Order of two Bloch levels at Γ in a simple cubic lattice with space group Pn3̄m

A particle in the infinite continuum has H = −∇² + V, with

V = −0.4 C₁ − 1.5 C₂
C₁ = cos(x + y) − cos(x − y) + cyclic
C₂ = cos x cos y cos z

Lengths are in units of a/2π and energies of (2πħ/a)²/2m, for a cube of side a. Reciprocal vectors G = (h, j, l) have integer entries, and |G|² = h² + j² + l².

At Bloch vector k = (0, 0, 0), sector A is even under (x, y, z) → (x + π, −y, z + π) and (−z + π, y, −x + π), and odd under (−x, y + π, z + π). Sector B is even under (−y + π, −x + π, z) and (x, −z + π, −y + π), and odd under (x + π, −y, z + π). Bound their lowest levels, E_A and E_B, and Δ = E_B − E_A. “+ cyclic” adds the two images, under x → y → z → x, of all the terms before it in its sum.

Bounds are rounded outwards (lower ones down, upper ones up). Percentages, and bounds on Δ for this V, come from the printed numbers.

Term by term V ≥ −(0.4×6 + 1.5×1) = −3.9, and subdividing the cell proves V ≥ v = −1.51.

Sector A has symmetrized waves of kinetic energy 1, 2, 3, …, of which nine are needed.

function | kinetic energy t | mean square
f₁ = cos y | 1 | 1/2
f₂ = cos x cos z | 2 | 1/4
f₃ = sin x cos y sin z | 3 | 1/8
f₄ = cos 2x cos y + cos y cos 2z | 5 | 1/2
f₅ = sin x sin 2y + sin 2y sin z | 5 | 1/2
f₆ = sin 2x sin y cos z + cos x sin y sin 2z | 6 | 1/4
f₇ = cos x cos 2y cos z | 6 | 1/8
f₈ = sin 2x sin 2z | 8 | 1/4
f₉ = cos 2x cos y cos 2z | 9 | 1/8

C₁f₁ = −2 f₃ − f₅
C₂f₁ = (1/2) f₂ + (1/2) f₇
Vf₁ = −0.75 f₂ + 0.8 f₃ + 0.4 f₅ − 0.75 f₇
C₁f₂ = −f₆ − (1/2) f₈
C₂f₂ = (1/4) f₁ + (1/4) f₄ + (1/4) f₉
Vf₂ = −0.375 f₁ − 0.375 f₄ + 0.4 f₆ + 0.2 f₈ − 0.375 f₉

So f₁ has energy θ = 1, and squared couplings (after normalization) w₂ = 0.75²/2 = 0.28125, w₃ = 0.8²/4 = 0.16, w₅ = 0.4² = 0.16 and w₇ = 0.75²/4 = 0.140625. Orthogonal to f₁ and f₂, H ≥ t + v ≥ 3 − 1.51 = 1.49. So E = 0.53 is a lower bound if the Schur complement of H − E on f₁ and f₂ is nonnegative. Each other function lowers that by at most the product of its couplings over t + v − E, which leaves 1/2 × [[a, b], [b, c]], with
a = 0.47 − 0.16/0.96 − 0.16/2.96 − 0.140625/3.96 ≥ 0.2137
c = 0.735 − 0.140625/2.96 − 0.08/3.96 − 0.02/5.96 − (9/256)/6.96 ≥ 0.6588
b = −0.375
As a > 0 and ac ≥ b², E_A ≥ 0.53. From above, f₁ + u f₂ has energy (1 − 0.75 u + u²)/(1 + 0.5 u²), and u = 0.61 gives E_A ≤ 0.772.

Sector B starts at t = 1, 3, 5, …, of which six are needed.

function | t | mean square
g₁ = sin x + sin y + sin z | 1 | 3/2
g₂ = sin x sin y sin z | 3 | 1/8
g₃ = cos 2x sin y + cos 2x sin z + cyclic | 5 | 3/2
g₄ = sin 2x cos y cos z + cyclic | 6 | 3/8
g₅ = cos 2x cos 2y sin z + cyclic | 9 | 3/8
g₆ = sin 2x sin 2y sin 2z | 12 | 1/8

C₁g₁ = −2 g₁ − 6 g₂ + g₃
C₂g₁ = (1/2) g₄
Vg₁ = 0.8 g₁ + 2.4 g₂ − 0.4 g₃ − 0.75 g₄
C₁g₂ = −(1/2) g₁ + (1/2) g₃ − (1/2) g₅
C₂g₂ = (1/8) g₆
Vg₂ = 0.2 g₁ − 0.2 g₃ + 0.2 g₅ − 0.1875 g₆

Here θ = 1 + 0.8 = 1.8, and w₂ = 2.4²/12 = 0.48, w₃ = 0.4² = 0.16 and w₄ = 0.75²/4 = 0.140625. Keeping g₁ and g₂, with E = 1.437 below 5 − 1.51:
a = 0.363 − 0.16/2.053 − 0.140625/3.053 ≥ 0.239
c = 0.13025 − 0.04/2.053 − 0.01/6.053 − (3/1024)/9.053 ≥ 0.1087
|b| = |0.2 − 0.08/2.053| ≤ 0.1611
As a > 0 and ac ≥ b², E_B ≥ 1.437. From above, g₁ + u g₂ has energy (1.8 + 0.4 u + 0.25 u²)/(1 + (1/12) u²), and u = −1.6 gives E_B ≤ 1.484.

So far 0.665 ≤ Δ ≤ 0.954, which already puts A lower. Now let P project on a sector's n functions of least kinetic energy, listed above or not. Ritz's upper bound ignores the rest. Schur's lower bound keeps the couplings to them, but lowers V to −1.51 among them. Aronszajn's lowers W = V + 1.51 ≥ 0 to WP(PWP)⁻¹PW, and also bounds the second level, which Temple's inequality needs.

sector | n | Ritz (upper) | Schur | Aronszajn | Temple | (upper − best lower)/splitting | time
A | 1 | 1.00 | 0.09 | 0.26 | −15.87 | 93% | 4 ms
A | 3 | 0.712 | 0.630 | 0.637 | 0.485 | 9.4% | 3 ms
A | 7 | 0.6607 | 0.6544 | 0.6547 | 0.6303 | 0.75% | 3 ms
A | 17 | 0.65582 | 0.65562 | 0.65563 | 0.65412 | 0.024% | 4 ms
A | 40 | 0.65564965 | 0.65564941 | 0.65564941 | 0.65564558 | 3.0×10⁻⁵% | 6 ms
B | 1 | 1.80 | 0.89 | 1.03 | 0.20 | 97% | 3 ms
B | 3 | 1.482 | 1.436 | 1.439 | 1.383 | 5.4% | 2 ms
B | 7 | 1.4535 | 1.4521 | 1.4521 | 1.4456 | 0.18% | 3 ms
B | 16 | 1.45236450 | 1.45236408 | 1.45236408 | 1.45235833 | 5.3×10⁻⁵% | 4 ms

Hence 0.79671443 ≤ Δ ≤ 0.79671509, and A is lower. Among all the levels at this k (uncertified), E_A is shared by bands 4 to 6 and E_B is band 7.

First-order perturbation theory gives Δ = 0.8. Second order gives 1 − 0.28125/1 − 0.16/2 − 0.16/4 − 0.140625/5 ≈ 0.571 for A, which is provably too low, by about 11% of |Δ|. For B it gives 1.8 − 0.48/2 − 0.16/4 − 0.140625/5 ≈ 1.492, which is provably too high, by about 5.0% of |Δ|.

By Hellmann–Feynman, ⟨C⟩ is a level's slope in that term's amplitude. Every term has mean 0 in f₁. The means in the converged states are uncertified, and the last column is proved.

term | mean in state A | in g₁ | in state B | Δ without the term
C₁ | 0.37 | −2 | −0.38 | [0.238, 0.239]
C₂ | 0.29 | 0 | 0.04 | [0.581, 0.582]